Two-sided bounds on the π ionization energies of 2-borylaniline

2-Borylaniline, C₆H₈BN, is the planar ring C(NH₂)–C(BH₂)–CH–CH–CH–CH, numbered 1 to 6 in that order, with N7 on C1 and B8 on C2. The ring atoms lie on a circle in the yz plane, with z pointing from its centre to C1 and numbers increasing from +z towards +y, and outside bonds are radial (120° angles within substituents). It has C1–C2 = 1.45, C2–C3 = 1.42, C3–C4 = 1.39, C4–C5 = 1.40, C5–C6 = 1.39, C6–C1 = 1.41, C1–N7 = 1.36, C2–B8 = 1.53, N–H = 1.01, B–H = 1.19 and C–H = 1.09 Å. Ĥ is the Coulomb Hamiltonian of 8 π electrons (48 more are frozen) in 8 orbitals: π₁² π₂² π₃² π₄² of Hartree–Fock (RHF) in cc-pVDZ, and the 4 virtual π combinations closest to the STO-3G space. Its rounded integrals define a finite-basis problem, not the continuum one. Energies are in eV, with totals counted from E(RHF) = −311.014 Eh. The Fock levels are π₁ −14.52 (34% on N7), π₂ −12.11 (36% on N7), π₃ −9.31 (28% on C2), π₄ −7.73 (29% on C4), π₅ 4.40 (44% on B8), π₆ 7.12 (31% on C1), π₇ 8.68 (39% on B8) and π₈ 13.19 (21% on C2). Percentages are uncertified weights of orbitals on atoms and, below, of vectors in excitations i → a of the RHF determinant (only the largest are listed).

ψ is the lowest of 1764 ¹A′ states (in Cs). Bound the vertical ionization energies I₁ ≤ I₂ ≤ …, counted within each symmetry, to ²A″ states of C₆H₈BN⁺ in the same orbitals, with trial spaces of up to n + 1 holes and n particles (1h, 2h1p, …) and sharp floors under higher levels. Bounds are rounded outwards. Widths are taken from the printed bounds; other table entries, intermediate steps and diagnostics use unrounded values.

As exceptions, the intervals for I + ε and comparisons between bounds come from the printed numbers. In the tables, the Ritz value θ₁ is an upper bound, and so is rounded up.

A converged Temple bound fixes ψ's energy at −1.6573. Counted from there, Ritz values θ_j are upper bounds on I_j. Let W be the Gram matrix of their residuals, with W₁₁ = σ₁². Let β_m be level m + 1, rounded down after an untimed diagonalization and proved by a Cholesky factorization, so that I_(m+1) ≥ β_m. If θ_m < β_m, the eigenvalues of the m×m matrix θ_j δ_jk − W_jk/√((β_m − θ_j)(β_m − θ_k)) are lower bounds on I₁ to I_m (Lehmann; Temple for m = 1).

²A″ has 2352 states, beginning with 88% π₄ hole, 87% π₃ hole, 74% π₂ hole and 56% π₁ hole, and β₁ = 9.01, β₂ = 10.89 and β₃ = 12.71. The bare π₄ hole has θ = 7.733 + 1.657, and 32% of its variance is from 2h1p terms; its largest part is 6.0% π₂ π₄ → π₆. At 3h2p, θ₁ = 7.499, θ₂ = 9.110, W₁₁ = 3.877, W₂₂ = 3.410 and |W₁₂| = 0.1243. Temple gives I₁ ≥ 7.499 − 3.877/(9.01 − 7.499) ≈ 4.93. For m = 2 the diagonal is 7.499 − 3.877/3.391 = 6.36 and 9.110 − 3.410/1.780 = 7.19, and the coupling 0.1243/√(3.391×1.780) = 0.0506, so I₁ ≥ 6.35 and I₂ ≥ 7.19.
space | size | ms | θ₁ | σ₁ | I₁ ≥ (m = 1) | I₁ ≥ (m = 2) | I₁ ≥ (m = 3) | I₂ without β₁ | I₃ without β₂
1h | 4 | 18 | 9.39 | 6.19 | – | – | – | ≤ 10.97 | ≤ 13.77
2h1p | 68 | 20 | 8.58 | 5.22 | −53.86 | −20.19 | −48.23 | [0.63, 10.07] | [2.05, 12.24]
3h2p | 412 | 32 | 7.50 | 1.97 | 4.93 | 6.35 | 6.67 | [7.79, 9.11] | [8.16, 11.07]
4h3p | 1176 | 220 | 7.43 | 1.19 | 6.52 | 7.01 | 7.14 | [8.76, 9.04] | [10.01, 10.94]
5h4p | 1940 | 1100 | 7.396 | 0.257 | 7.354 | 7.376 | 7.383 | [9.003, 9.014] | [10.843, 10.896]
6h5p | 2284 | 2200 | 7.3950 | 0.110 | 7.3874 | 7.3915 | 7.3926 | [9.0121, 9.0131] | [10.8858, 10.8942]
At 5h4p, m = 3 is 3.2 times as tight as Temple.

The best bounds, including those from β, compare with Koopmans' theorem (ε is the Fock level, as rounded) as follows, for the distinct tabulated levels enclosed to within 2 eV:
state | largest part | I | width/I | Koopmans' −ε | I + ε
1 ²A″ | 88% π₄ hole | [7.3926, 7.3950] | 0.032% | 7.73 | [−0.3374, −0.3350]
2 ²A″ | 87% π₃ hole | [9.0121, 9.0131] | 0.011% | 9.31 | [−0.2979, −0.2969]
3 ²A″ | 74% π₂ hole | [10.89, 10.8942] | 0.039% | 12.11 | [−1.2200, −1.2158]